Ground state of 23 particles with the inverse-cube repulsion 1/r³ in a hard-walled ball

23 identical classical particles are confined to the ball ρ ≤ 1 in 3 dimensions. Each of the 253 pairs adds v = 1/r³, with r the straight-line distance. Enclose the lowest energy E₀ over all configurations.

Bounds are rounded outwards (lower ones down, upper ones up). Gaps come from the printed bounds, and shares of the gap are rounded so that they add up.

The tangent in r² at r = 1.45 gives v ≥ 0.82004 − 0.23402r² (rounded outwards). All points lie in a ball of squared radius 1, so Σ_pairs r² ≤ 529, and E₀ ≥ 83.

The best of 600 numerical descents (point group Td), with its particles grouped by ρ, and with distances and energies from the unrounded positions:
particles | ρ | nearest r | Σv within
1 | 0 | 1 | 0
22 | 1 | 0.74 to 0.77 | 169.83
Pairs between rows add 22.00. The total, verified and rounded up, gives E₀ ≤ 191.9.

Let K(x, x′) = Σ_m K_m(ρ, ρ′) P_m(cos γ), with Legendre polynomials of the angle γ at the centre. If each K_m is a positive semidefinite form in a few functions of ρ, then Σ_ij K, with i = j included, is a sum of squares. Subtracting it and sharing the one-body terms among the pairs gives E₀ ≥ 253 min [v − 2K(x, x′) + W(x) + W(x′)] with W = −K(x, x)/22. With functions adapted to the trial configuration above, a semidefinite program picks K at sampled positions, and the minimum is then bounded rigorously on small cells that cover all positions. Its dual, the relaxed optimum, is a pair distribution that no configuration need have. The table gives its (uncertified) particle count and mean ρ in zones cut midway between the rows above, omitting zones with under 0.01 and merging neighbours whose means nearly coincide. Gaps are relative to 23a|v′(a)| = 169, with a = 0.742 the median nearest distance.
functions for m = 0, 1, … | relaxed optimum | lower bound | gap | seconds
3 1 1 1 | 0.01 at 0.25, 22.99 at 1 | 148.0 | 26% | 5.8
4 2 2 1 1 1 | 23 at 1 | 181.7 | 6.0% | 4.2
5 3 2 2 2 1 1 | 23 at 1 | 187.6 | 2.5% | 4.5
5 4 3 3 2 2 1 1 1 0 1 | 23 at 1 | 189.3 | 1.5% | 5.0
6 4 4 3 3 2 3 2 2 1 1 1 1 | 23 at 1 | 189.6 | 1.4% | 7.2

A harmonic costs nothing on a thin shell where its own sum vanishes. On the trial's largest row, the unrounded angles give Σ_ij P_m(cos γ) = 0, 0, 0.09, 0.04, 0, 0.07, 9.06, 82.59, 62.78, 1.95, 3.23, 11.03 for m = 1 to 12. Of the best kernel's gap of 2.3 (with shares from unrounded values), 33% is the trial's Σ_ij K, led by m = 7 (18%), m = 3 (5%) and m = 0 (4%). Passing from sampled positions to whole cells loses 3%, and the rest is pairs above the minimum.

The number n of particles with ρ < 0.5 is 1 in the trial and under 0.02 in the best kernel's relaxed optimum. Once n is fixed, pairs with two, one or no particles there can have separate minima. For n = 1 a new kernel gives 22 × 0.85435 + 231 × 0.74288 ≥ 190.4. One more kernel is made for n = 0 and one for n = 2 to 23 together (16 s in all), and each n takes the best bound from any kernel, the earlier ones included:
n | E, at least
0 | 189.6
1 | 190.4
2 | 198.7
3 | 208.0
4 to 23 | 217.9
Bounds above 191.9 rule out all but n = 0 and 1 for a ground state. In all, 189.6 ≤ E₀ ≤ 191.9, a gap of 1.4% against the tangent's 64%.